Random pinning in a harmonic zincblende lattice: the zero-point energy

Atoms of mass 1 (A) and 3 (B) on the infinite zincblende lattice (the diamond net, with A and B sites alternating) have one displacement x each. An A site (1/2 of all) has 4 neighbours, and a B site has 4 neighbours. A bond costs ½K(x_i − x_j)², with K = 1, and each B site has a tether ½x². Independently, with probability 1/4, each tether is removed.
Bound the quantum ground-state energy per atom, e, with ħ = 1.

Bounds and ranges, including those in percent, are rounded outwards (lower ends down, upper ends up). Gaps and other percentages come from the printed bounds.

Let ξ = 1 or 0 be the factor on a tether's stiffness, so that ξ_k = ⟨ξᵏ⟩ = 3/4 for every k ≥ 1. With D the force-constant matrix in mass-weighted coordinates, e = ½ tr √D per atom. This is 0.800188 to 0.800189 if every ξ = 1, and 0.760766 to 0.760807 if every ξ = 0. It is jointly concave in the ξ's and, as a trace norm, jointly convex in their square roots. By Jensen's inequality, the uniform crystal with ξ = 3/4 gives e ≤ 0.79096, and that with ξ = 9/16 = ⟨√ξ⟩² gives e ≥ 0.78379. Raising one ξ lowers D^(−1/2), and with it the slope of e in any other, so e is also concave in the probability. Two pure domains thus give e ≥ 3/4 × 0.800188 + 1/4 × 0.760766 ≥ 0.79033.

At most μ₀ = 1 mode per atom can have ω > 0. The moments μ_k = tr Dᵏ per atom are sums over closed walks on the atoms. Staying has the weight 4/m on A and (4 + ξ)/m on B, and stepping along a bond −K/m. Using one tether j times brings a factor ξ_j:
μ₁ = 8/3 + (1/6)ξ₁ = 67/24
μ₂ = 92/9 + (4/9)ξ₁ + (1/18)ξ₂ = 763/72
μ₃ = 1184/27 + (14/9)ξ₁ + (2/9)ξ₂ + (1/54)ξ₃ = 9763/216
μ₄ = 15740/81 + (608/81)ξ₁ + (8/9)ξ₂ + (8/81)ξ₃ + (1/162)ξ₄ = 130051/648

Now 2e sums ω over the modes, and μ_k sums ω²ᵏ. By Hölder's inequality, e ≤ ½√(μ₀μ₁) ≤ 0.8355 and e ≥ ½√(μ₁³/μ₂) ≥ 0.7164. Polynomials that are nonnegative for ω ≥ 0 and have no odd power beyond ω, summed over the modes, do better:
(ω − 1)²(ω − 2)²(ω² + 6ω + 11) = ω⁶ − 12ω⁴ + 75ω² − 108ω + 44 ≥ 0, so 216e ≤ 44μ₀ + 75μ₁ − 12μ₂ + μ₃, or e ≤ 0.7936.
ω(ω − 1.5)²(ω − 2)²(244ω³ + 1708ω² + 4309ω + 4116) = 244ω⁸ − 3194ω⁶ + 16155.25ω⁴ − 47655ω² + 37044ω ≥ 0, so 74088e ≥ 47655μ₁ − 16155.25μ₂ + 3194μ₃ − 244μ₄, or e ≥ 0.7724.

Such polynomials with n double roots need the moments up to μ_2n, and the best roots are Gauss nodes. The moments are exact, from an expansion in the fluctuations of ξ with the listed number of terms.
n | μ_2n/μ_(2n−1) | terms | e ≥ | e ≤ | gap/upper bound | seconds from n − 1 to n
2 | 4.44 | 43 | 0.7818 | 0.7925 | 1.4% | 0.003
3 | 4.56 | 131 | 0.7874 | 0.7912 | 0.48% | 0.005
4 | 4.62 | 371 | 0.78962 | 0.79053 | 0.12% | 0.006
5 | 4.68 | 1015 | 0.79005 | 0.79047 | 0.053% | 0.01
6 | 4.74 | 2743 | 0.790300 | 0.790425 | 0.016% | 0.02
8 | 4.85 | 19343 | 0.790394 | 0.790416 | 0.0028% | 0.2
10 | 4.94 | 132955 | 0.790410 | 0.790414 | 0.00051% | 1
In all, 0.790410 ≤ e ≤ 0.790414.

The random mixture lies 0.008% to 0.011% above two pure domains. At other probabilities, with n = 12:
probability | μ₁ | μ₂ | e ≥ | e ≤ | excess over domains
0.1 | 169/60 | 1921/180 | 0.796282 | 0.796283 | 0.003% to 0.005%
0.5 | 2.75 | 377/36 | 0.780597 | 0.780601 | 0.012% to 0.016%
0.75 | 65/24 | 745/72 | 0.770726 | 0.770738 | 0.009% to 0.016%
0.9 | 161/60 | 1849/180 | 0.764765 | 0.764790 | 0.002% to 0.011%